Certifying the spin gap of a nine-site piece of the triangular lattice in the attractive Hubbard model

The sites, with one orbital each, lie on a triangular grid:

 1   2
   3   4   5   6
         7   8
           9

The 14 nearest-neighbour bonds are 1–2–3–4–5–6, 7–8–9, 1–3, 2–4, 4–7, 5–7, 5–8, 6–8 and 7–9. The Hamiltonian is H = −t Σ hᵢⱼ + U Σ nᵢ↑nᵢ↓, where hᵢⱼ = Σσ (c†ᵢσ cⱼσ + h.c.) hops along a bond. Here t = 1 and U = −4, so energies are in units of t.

For nine electrons in this finite lattice model, E(S) is the lowest energy with total spin S. Which spin lies lowest, and by how much?

Bounds are rounded outwards (lower ones down, upper ones up). Gaps and percentages come from the rounded numbers.

The one-electron levels are −3.382, −2.389, −0.618, −0.442, 0.783, 1, 1.430, 1.618 and 2, so nine free electrons leave an open shell, with one in the orbital at 0.783. Site by site, the frontier orbital is (0.65, −0.26, −0.26, −0.20, 0.33, −0.29, 0.33, −0.10, −0.29) at 0.783. The table has the first four of the five possible spins.

S | multiplets | free electrons | E(S) ≤ (numerical eigenvector)
1/2 | 8,820 | −12.88 | −24.054
3/2 | 5,760 | −11.44 | −20.696
5/2 | 1,215 | −9.39 | −16.272
7/2 | 80 | −5.38 | −9.099

The trial states suggest Δ = E(3/2) − E(1/2) ≈ 3.358, but a positive lower bound on Δ needs a lower bound on E(3/2) above −24.054. We minimize ⟨H⟩ over moments for which ⟨A†B⟩ is a positive semidefinite matrix, and verify the dual solution in interval arithmetic. The sector enters as ⟨A†Z⟩ = 0 for Z = Σnᵢ − 9 and the total Sᶻ − S and S⁺, which annihilate a multiplet's top state. Moments are averaged over the four permutations of the sites that preserve H. Rung 0 draws A and B from 1, cᵢσ, nᵢ, nᵢ↑nᵢ↓, cᵢ↑cᵢ↓ and the spins Sᵢ, and each later rung adds a family, all together with adjoints, spin-rotated images and i ↔ j.

rung | added | moments | seconds | E(1/2) ≥ | E(3/2) ≥ | Δ ≥ | Δ ≤
0 | – | 256 and 256 | 0.2 | −28.880 | −23.438 | 0.616 | 8.184
1 | nᵢ↓cᵢ↑ on the 9 sites | 364 and 364 | 0.2 | −25.070 | −21.752 | 2.302 | 4.374
2 | c†ⱼ↓cᵢ↑cᵢ↓ on the 14 bonds | 909 and 909 | 1.1 | −24.852 | −21.500 | 2.554 | 4.156
3 | nᵢcⱼ↑ on the 14 bonds | 1690 and 1690 | 4.0 | −24.388 | −21.129 | 2.925 | 3.692
4 | c†c and cc on all 36 pairs (the D, Q and G conditions) | 3141 and 3141 | 37 | −24.300 | −20.947 | 3.107 | 3.604
5 | c†ₖ↓cᵢ↑cᵢ↓ on the 11 pairs i, k two bonds apart | 3843 and 3843 | 48 | −24.248 | −20.899 | 3.155 | 3.552
6 | nᵢcₖ↑ on the 11 pairs i, k two bonds apart | 4472 and 4472 | 59 | −24.224 | −20.874 | 3.180 | 3.528

Rung 0 is the first to prove Δ > 0, and the last bracket is 10% as wide as the expected gap. For the other spins, rung 0 without the condition on S⁺ gives E(S) ≥ −17.390 for all S ≥ 5/2. So the ground state is a doublet, and these bounds put every other spin at least 3.180 higher. The differences of each rung's two lower bounds, 3.318, 3.352, 3.259, 3.353, 3.349 and 3.350 from rung 1 on, are only estimates. At rung 3, a rotation-invariant mixture with only ⟨S²⟩ ≥ 15/4 has 867 moments and gives E(3/2) ≥ −25.054, a loss of 3.925. Keeping Sᶻ = 3/2 but dropping the condition on S⁺ gives −21.129, with no loss at these digits.

Some uncertified moments at rung 6, beside the symmetry-averaged trial states', are:

moment | S = 1/2, optimum | S = 1/2, trial | S = 3/2, optimum | S = 3/2, trial
⟨Sᶻ₁⟩ | 0.065 | 0.072 | 0.206 | 0.220
⟨Sᶻ₂⟩ | 0.049 | 0.049 | 0.226 | 0.248
⟨Sᶻ₄⟩ | 0.059 | 0.059 | 0.167 | 0.193
⟨Sᶻ₅⟩ | 0.065 | 0.068 | 0.133 | 0.114
⟨Sᶻ₆⟩ | 0.053 | 0.052 | 0.140 | 0.124
⟨Sᶻ₈⟩ | 0.041 | 0.032 | 0.128 | 0.117
⟨h₁₂⟩ | 0.759 | 0.758 | 0.831 | 0.885
⟨h₂₃⟩ | 1.009 | 1.022 | 0.489 | 0.364
⟨h₂₄⟩ | 0.774 | 0.802 | 0.754 | 0.775
⟨h₄₅⟩ | 0.761 | 0.754 | 0.655 | 0.615
⟨h₅₆⟩ | 0.807 | 0.802 | 0.818 | 0.881
⟨h₅₇⟩ | 0.778 | 0.835 | 0.704 | 0.729
⟨h₅₈⟩ | 0.648 | 0.654 | 0.654 | 0.811
⟨h₆₈⟩ | 0.874 | 0.893 | 0.757 | 0.620
electrons per orbital at 0.783 | 0.960 | 1.016 | 0.815 | 0.712
electrons per orbital at 1.000 | 0.127 | 0.078 | 0.851 | 1.000
electrons per orbital at 1.430 | 0.255 | 0.224 | 0.312 | 0.347
electrons per orbital at 1.618 | 0.181 | 0.159 | 0.205 | 0.154
electrons per orbital at 2.000 | 0.126 | 0.112 | 0.100 | 0.057

For other values of U the first rungs give these lower bounds on Δ.

U | E(1/2) ≤ | E(3/2) ≤ | difference | rung 1 | rung 2 | rung 3
−8 | −37.958 | −31.742 | 6.216 | 4.676 | 5.081 | 5.611
−2 | −18.003 | −15.747 | 2.256 | 1.732 | 1.861 | 2.075
1 | −10.727 | −9.572 | 1.155 | 0.943 | 0.990 | 1.061
2 | −8.871 | −7.927 | 0.944 | 0.345 | 0.438 | 0.601
4 | −6.115 | −5.376 | 0.739 | −0.590 | −0.439 | −0.090
8 | −3.362 | −3.013 | 0.349 | −1.151 | −1.041 | −0.565
16 | −1.757 | −1.582 | 0.175 | −0.808 | −0.755 | −0.411